A lower bound worked in full for InF, (4e, 4o)

The bond length is set to 2.00 Å. H is the Coulomb Hamiltonian of 4 electrons in the 4 natural orbitals of a ¹A₁ CASSCF/def2-SVP (core potential on In) solution, with 13 inner orbitals (8 a₁, 1 a₂, 2 b₁, 2 b₂) kept full.

Orbitals (C2v labels; outer means beyond the valence shells):
1 (b₁), 2 (b₂): F 2pπ
3 (b₁), 4 (b₂): outer F pπ

With E_pq = Σ_σ a†_pσ a_qσ, and leaving out the constant energy of the nuclei and inner orbitals, H = Σ h_pq E_pq + ½ Σ (pq|rs)(E_pq E_rs − δ_qr E_ps). The integrals below, rounded to whole millihartrees (mEh), define this finite model, whose lower bounds say nothing about the continuum. Those not related to them by permutation symmetry are zero.
h₁₁ = −2823, h₂₂ = −2823, h₃₃ = −1237, h₄₄ = −1237, h₁₃ = −681, h₂₄ = 681
(11|11) = 831, (22|22) = 831, (33|33) = 603, (44|44) = 603, (11|22) = 750, (11|33) = 685, (11|44) = 630, (22|33) = 630, (22|44) = 685, (33|44) = 552
(12|12) = 40, (13|13) = 183, (14|14) = 18, (23|23) = 18, (24|24) = 183, (34|34) = 26
(11|13) = 248, (11|24) = −220, (12|14) = −14, (12|23) = 14, (12|34) = −28, (13|22) = 220, (13|24) = −146, (13|33) = 191, (13|44) = 174, (14|23) = −18, (14|34) = 8, (22|24) = −248, (23|34) = −8, (24|33) = −174, (24|44) = −191

Enclose its lowest singlet energy E by a trial state and a certificate short enough to check.

Energy bounds are rounded outwards (lower ones down, upper ones up), and floors on eigenvalues and the certificate's constant are rounded down. Gaps come from the printed energies.

The determinant Φ with occupations |2200⟩ has E₀ = 2h₁₁ + 2h₂₂ + (11|11) + (22|22) + 4(11|22) − 2(12|12) = −6710. These orthogonal functions have its spin:
E₃₁E₄₂Φ, with squared norm 4 and coupling to Φ 4(13|24) − 2(14|23) = −548
E₃₁²Φ/2, with coupling to Φ (13|13) = 183, lies −2h₁₁ + 2h₃₃ − (11|11) + (33|33) − 4(11|22) + 4(22|33) + 2(12|12) − 2(23|23) = 2508 above it
E₄₂²Φ/2, with coupling to Φ (24|24) = 183
On Φ and these, H − E₀ has the lower triangle [0; −548, 11348; 183, −528, 2508; 183, −528, 0, 2508]. The coefficients 1, 0.04, −0.06, −0.06 give E ≤ −6710 − 46.4768/1.0136 ≤ −6755.85. Full CI, which is numerically exact, gives E ≤ −6757.331, so the correlation energy E₀ − E is 47.331 mEh.

On 4 electrons, H is a sum over pairs of K = (h + h′)/3 + v, where h and h′ act on the pair's two electrons and v is their repulsion. A singlet has on average 3 singlet and 3 triplet pairs. Each costs at least K's lowest eigenvalue for its spin (the D condition). The normalized pair 11 has 2×(−2823)/3 + 831 = −1051.0, and 12 has (−2823 − 2823)/3 + 750 ± 40. Here are K's blocks, as rounded lower triangles, each with a floor on its eigenvalues that was proved by exact elimination.
Singlet 11, 13, 22, 24, 33, 44: [−1051.0; 29.7, −485.3; 40.0, 19.8, −1051.0; −19.8, −46.0, −29.7, −485.3; 183.0, −50.9, 18.0, −11.3, −221.7; 18.0, 11.3, 183.0, 50.9, 26.0, −221.7] ≥ −1123.0
Singlet 12, 14, 23, 34: [−1092.0; −7.0, −705.3; 7.0, −174.0, −705.3; −164.0, −45.0, 45.0, −246.7] ≥ −1123.5
Triplet 12, 14, 23, 34: [−1172.0; 21.0, −741.3; 21.0, 118.0, −741.3; −128.0, −61.0, −61.0, −298.7] ≥ −1191.0
Triplet 13, 24: [−851.3; −10.0, −851.3] ≥ −861.4
So E ≥ −3×1123.5 − 3×1191.0 = −6943.5, a gap of 393% of the correlation energy.

Holes give the Q condition. The full shell has the Fock elements F₁₁ = −2823 + 831 + 2×750 − 40 + 2×685 − 183 + 2×630 − 18 = 1897, F₂₂ = −2823 + 831 + 2×750 − 40 + 2×630 − 18 + 2×685 − 183 = 1897, F₃₃ = −1237 + 603 + 2×685 − 183 + 2×630 − 18 + 2×552 − 26 = 2873, F₄₄ = −1237 + 603 + 2×630 − 18 + 2×685 − 183 + 2×552 − 26 = 2873, F₁₃ = 524 and F₂₄ = −524, and the energy tr(h + F) = 1420. Its 4 holes have −F for h and the same repulsion, and form 3 singlet and 3 triplet pairs.
Singlet 11, 13, 22, 24, 33, 44: [−433.7; 103.7, −722.0; 40.0, 19.8, −433.7; −19.8, −46.0, −103.7, −722.0; 183.0, 23.1, 18.0, −11.3, −1312.3; 18.0, 11.3, 183.0, −23.1, 26.0, −1312.3] ≥ −1368.8
Singlet 12, 14, 23, 34: [−474.7; −59.3, −942.0; 59.3, −174.0, −942.0; −164.0, 7.3, −7.3, −1337.3] ≥ −1367.6
Triplet 12, 14, 23, 34: [−554.7; −31.3, −978.0; −31.3, 118.0, −978.0; −128.0, −8.7, −8.7, −1389.3] ≥ −1409.2
Triplet 13, 24: [−1088.0; −10.0, −1088.0] ≥ −1098.0
So E ≥ 1420 − 3×1368.8 − 3×1409.2 = −6914.0, a gap of 331%.

Subtracting squares first does better. Let γ_pq = ⟨E_pq⟩ and Γ_pq,rs = Σ_στ ⟨a†_pσ a†_qτ a_sτ a_rσ⟩ = Γ_qp,sr = Γ_rs,pq in a real state, so that ⟨H⟩ = Σ h_pq γ_pq + ½ Σ (pr|qs) Γ_pq,rs. ‖B‖² is ⟨B†B⟩ summed over any spin components, P†_pq = a†_p↑a†_q↓ + a†_q↑a†_p↓ (one term if p = q), and σ_pq = a†_p σ a_q with Pauli's matrices.
s₁ = ‖E₁₃ − 0.34E₂₄ − 0.11E₄₂ + 0.09E₃₁‖² = 0.0081γ₁₁ + 0.0121γ₂₂ + γ₃₃ + 0.1156γ₄₄ + 1.0081Γ₁₃,₃₁ + 0.1277Γ₂₄,₄₂ + 0.18Γ₁₁,₃₃ − 0.2812Γ₁₂,₃₄ − 0.6998Γ₁₄,₃₂ + 0.0748Γ₂₂,₄₄
s₂ = ‖σ₁₃ − 0.45σ₁₁ − 0.06σ₃₁‖² = 0.6183γ₁₁ + 3γ₃₃ − 2.7γ₁₃ − 0.6075Γ₁₁,₁₁ − 2.0072Γ₁₃,₁₃ − 1.0036Γ₁₃,₃₁ + 2.538Γ₁₁,₁₃ + 0.36Γ₁₁,₃₃
s₃ = ‖E₂₄ + 0.14E₃₃ − 0.09E₃₁ + 0.06E₄₂‖² = 0.0081γ₁₁ + 0.0036γ₂₂ + 0.0196γ₃₃ + γ₄₄ − 0.0252γ₁₃ + 0.0081Γ₁₃,₃₁ + 1.0036Γ₂₄,₄₂ + 0.0196Γ₃₃,₃₃ − 0.18Γ₁₂,₃₄ − 0.0252Γ₁₃,₃₃ − 0.0108Γ₁₄,₃₂ + 0.12Γ₂₂,₄₄ + 0.2968Γ₂₃,₄₃
s₄ = ‖P†₁₁ + 0.11P†₂₂ + 0.07P†₃₃ + 0.03P†₄₄‖² = 1.0179 − γ₁₁ − 0.0121γ₂₂ − 0.0049γ₃₃ − 0.0009γ₄₄ + 0.5Γ₁₁,₁₁ + 0.00605Γ₂₂,₂₂ + 0.00245Γ₃₃,₃₃ + 0.00045Γ₄₄,₄₄ + 0.11Γ₁₁,₂₂ + 0.07Γ₁₁,₃₃ + 0.03Γ₁₁,₄₄ + 0.0077Γ₂₂,₃₃ + 0.0033Γ₂₂,₄₄ + 0.0021Γ₃₃,₄₄
s₅ = ‖E₁₂ − 0.97E₃₄ − 0.13E₁₄ + 0.12E₂₃‖² = γ₂₂ + 0.0144γ₃₃ + 0.9578γ₄₄ − 0.26γ₂₄ + Γ₁₂,₂₁ + 0.0169Γ₁₄,₄₁ + 0.0144Γ₂₃,₃₂ + 0.9409Γ₃₄,₄₃ − 0.26Γ₁₂,₄₁ + 0.24Γ₁₃,₂₂ − 0.0312Γ₁₃,₄₂ − 1.94Γ₁₄,₂₃ + 0.2522Γ₁₄,₄₃ − 0.2328Γ₂₄,₃₃
s₆ = ‖σ₂₄ − 0.36σ₁₃ − 0.07σ₄₂ + 0.04σ₃₁‖² = 0.0048γ₁₁ + 0.0147γ₂₂ + 0.3888γ₃₃ + 3γ₄₄ − 0.2624Γ₁₃,₁₃ − 0.1312Γ₁₃,₃₁ − 2.0098Γ₂₄,₂₄ − 1.0049Γ₂₄,₄₂ + 0.0864Γ₁₁,₃₃ − 0.1304Γ₁₂,₃₄ − 0.2608Γ₁₂,₄₃ + 1.4512Γ₁₄,₂₃ + 0.7256Γ₁₄,₃₂ + 0.42Γ₂₂,₄₄
s₇ = ‖E₂₃ − 0.88E₁₄ + 0.2E₂₁‖² = 0.04γ₁₁ + γ₃₃ + 0.7744γ₄₄ + 0.4γ₁₃ + 0.04Γ₁₂,₂₁ + 0.7744Γ₁₄,₄₁ + Γ₂₃,₃₂ − 0.352Γ₁₁,₂₄ + 0.4Γ₁₂,₂₃ − 1.76Γ₁₃,₄₂
s₈ = ‖P†₂₂ − 0.63P†₂₄ + 0.04P†₄₄‖² = 1.7954 − 1.3969γ₂₂ − 0.3985γ₄₄ + 1.3104γ₂₄ + 0.5Γ₂₂,₂₂ + 0.3969Γ₂₄,₂₄ + 0.3969Γ₂₄,₄₂ + 0.0008Γ₄₄,₄₄ − 1.26Γ₂₂,₂₄ + 0.04Γ₂₂,₄₄ − 0.0504Γ₂₄,₄₄
s₉ = ‖E₁₄ − 0.83E₂₃ + 0.18E₁₂ − 0.05E₃₄‖² = 0.0324γ₂₂ + 0.6889γ₃₃ + 1.0025γ₄₄ + 0.36γ₂₄ + 0.0324Γ₁₂,₂₁ + Γ₁₄,₄₁ + 0.6889Γ₂₃,₃₂ + 0.0025Γ₃₄,₄₃ + 0.36Γ₁₂,₄₁ − 0.2988Γ₁₃,₂₂ − 1.66Γ₁₃,₄₂ − 0.018Γ₁₄,₂₃ − 0.1Γ₁₄,₄₃ + 0.083Γ₂₄,₃₃
s₁₀ = ‖E₁₄ + 0.89E₂₃ − 0.06E₂₁ + 0.04E₄₁‖² = 0.0052γ₁₁ + 0.7921γ₃₃ + γ₄₄ − 0.1068γ₁₃ + 0.0036Γ₁₂,₂₁ + 1.0016Γ₁₄,₄₁ + 0.7921Γ₂₃,₃₂ − 0.12Γ₁₁,₂₄ + 0.08Γ₁₁,₄₄ − 0.1068Γ₁₂,₂₃ − 0.0048Γ₁₂,₄₁ + 0.0712Γ₁₂,₄₃ + 1.78Γ₁₃,₄₂

In ⟨H⟩ − 608s₁ − 24.2s₂ − 499s₃ − 350s₄ − 140s₅ − 144.2s₆ − 75.8s₇ − 40.5s₈ − 18s₉ − 35s₁₀, these coefficients change:
constant: −1.0179×350 − 1.7954×40.5 ≥ −428.98
γ₁₁: −2823 − 0.0081×608 − 0.6183×24.2 − 0.0081×499 + 350 − 0.0048×144.2 − 0.04×75.8 − 0.0052×35 ≈ −2500.84
γ₂₂: −2823 − 0.0121×608 − 0.0036×499 + 0.0121×350 − 140 − 0.0147×144.2 + 1.3969×40.5 − 0.0324×18 ≈ −2914.05
γ₃₃: −1237 − 608 − 3×24.2 − 0.0196×499 + 0.0049×350 − 0.0144×140 − 0.3888×144.2 − 75.8 − 0.6889×18 − 0.7921×35 ≈ −2099.67
γ₄₄: −1237 − 0.1156×608 − 499 + 0.0009×350 − 0.9578×140 − 3×144.2 − 0.7744×75.8 + 0.3985×40.5 − 1.0025×18 − 35 ≈ −2468.27
γ₁₃: −1362 + 2.7×24.2 + 0.0252×499 − 0.4×75.8 + 0.1068×35 ≈ −1310.67
γ₂₄: 1362 + 0.26×140 − 1.3104×40.5 − 0.36×18 ≈ 1338.85
Γ₁₁,₁₁: 415.5 + 0.6075×24.2 − 0.5×350 ≈ 255.2
Γ₁₂,₂₁: 40 − 140 − 0.04×75.8 − 0.0324×18 − 0.0036×35 ≈ −103.74
Γ₁₃,₁₃: 685 + 2.0072×24.2 + 0.2624×144.2 ≈ 771.41
Γ₁₃,₃₁: 183 − 1.0081×608 + 1.0036×24.2 − 0.0081×499 + 0.1312×144.2 ≈ −390.76
Γ₁₄,₄₁: 18 − 0.0169×140 − 0.7744×75.8 − 18 − 1.0016×35 ≈ −96.12
Γ₂₂,₂₂: 415.5 − 0.00605×350 − 0.5×40.5 ≈ 393.13
Γ₂₃,₃₂: 18 − 0.0144×140 − 75.8 − 0.6889×18 − 0.7921×35 ≈ −99.94
Γ₂₄,₂₄: 685 + 2.0098×144.2 − 0.3969×40.5 ≈ 958.74
Γ₂₄,₄₂: 183 − 0.1277×608 − 1.0036×499 + 1.0049×144.2 − 0.3969×40.5 ≈ −266.61
Γ₃₃,₃₃: 301.5 − 0.0196×499 − 0.00245×350 ≈ 290.86
Γ₃₄,₄₃: 26 − 0.9409×140 − 0.0025×18 ≈ −105.77
Γ₄₄,₄₄: 301.5 − 0.00045×350 − 0.0008×40.5 ≈ 301.31
Γ₁₁,₁₃: 496 − 2.538×24.2 ≈ 434.58
Γ₁₁,₂₂: 40 − 0.11×350 = 1.5
Γ₁₁,₂₄: −28 + 0.352×75.8 + 0.12×35 ≈ 2.88
Γ₁₁,₃₃: 183 − 0.18×608 − 0.36×24.2 − 0.07×350 − 0.0864×144.2 ≈ 27.89
Γ₁₁,₄₄: 18 − 0.03×350 − 0.08×35 = 4.7
Γ₁₂,₂₃: 28 − 0.4×75.8 + 0.1068×35 ≈ 1.42
Γ₁₂,₃₄: −292 + 0.2812×608 + 0.18×499 + 0.1304×144.2 ≈ −12.41
Γ₁₂,₄₁: −28 + 0.26×140 − 0.36×18 + 0.0048×35 ≈ 2.09
Γ₁₂,₄₃: −36 + 0.2608×144.2 − 0.0712×35 ≈ −0.88
Γ₁₃,₂₂: 28 − 0.24×140 + 0.2988×18 ≈ −0.22
Γ₁₃,₃₃: 382 + 0.0252×499 ≈ 394.57
Γ₁₃,₄₂: −36 + 0.0312×140 + 1.76×75.8 + 1.66×18 − 1.78×35 ≈ 69.36
Γ₁₄,₂₃: −56 + 1.94×140 − 1.4512×144.2 + 0.018×18 ≈ 6.66
Γ₁₄,₃₂: −292 + 0.6998×608 + 0.0108×499 − 0.7256×144.2 ≈ 34.24
Γ₁₄,₄₃: 16 − 0.2522×140 + 0.1×18 ≈ −17.51
Γ₂₂,₂₄: −496 + 1.26×40.5 = −444.97
Γ₂₂,₃₃: 18 − 0.0077×350 ≈ 15.31
Γ₂₂,₄₄: 183 − 0.0748×608 − 0.12×499 − 0.0033×350 − 0.42×144.2 − 0.04×40.5 ≈ 14.3
Γ₂₃,₄₃: −348 − 0.2968×499 ≈ −496.1
Γ₂₄,₃₃: −16 + 0.2328×140 − 0.083×18 ≈ 15.1
Γ₂₄,₄₄: −382 + 0.0504×40.5 ≈ −379.96
Γ₃₃,₄₄: 26 − 0.0021×350 ≈ 25.27
Sharing each, unrounded, among its equal moments gives new integrals, and a new K.
Singlet 11, 13, 22, 24, 33, 44: [−1156.82; −1.63, −1152.85; 1.50, −0.16, −1156.43; 2.04, 6.68, 0.93, −1101.97; 27.89, −29.92, 15.31, 10.68, −818.06; 4.70, 11.31, 14.30, 46.90, 25.27, −1042.89] ≥ −1159.29
Singlet 12, 14, 23, 34: [−1158.70; 4.19, −1122.49; 2.26, 20.45, −1141.18; −6.65, −53.20, −32.91, −1076.42] ≥ −1159.28
Triplet 12, 14, 23, 34: [−951.22; 2.10, −930.25; −0.85, −13.79, −941.30; −5.76, −35.69, 16.91, −864.87] ≥ −951.62
Triplet 13, 24: [−371.33; −62.68, −568.76] ≥ −586.98
So E ≥ −428.98 − 3×1159.29 − 3×951.62 = −6761.71, a gap of 9.3%, and with the short trial state −6761.71 ≤ E ≤ −6755.85.

What each square buys, with the weights optimized afresh each time:
square | E ≥ with those up to it | E ≥ with all but it
s₁ | −6894.0 | −6857.2
s₂ | −6887.2 | −6808.2
s₃ | −6875.5 | −6793.8
s₄ | −6865.9 | −6855.4
s₅ | −6805.3 | −6855.0
s₆ | −6789.1 | −6791.1
s₇ | −6776.9 | −6782.9
s₈ | −6765.0 | −6776.9
s₉ | −6764.0 | −6764.2
s₁₀ | −6761.6 | −6764.0

A semidefinite program over all squares of aa, a†a† and a†a (DQG) certifies −6757.794 (a gap of 0.98%, in 0.08 s). Adding T1 and T2′, the sums of two squares of cubic operators whose three-electron terms cancel, gives −6757.421 (a gap of 0.19%, in 0.2 s).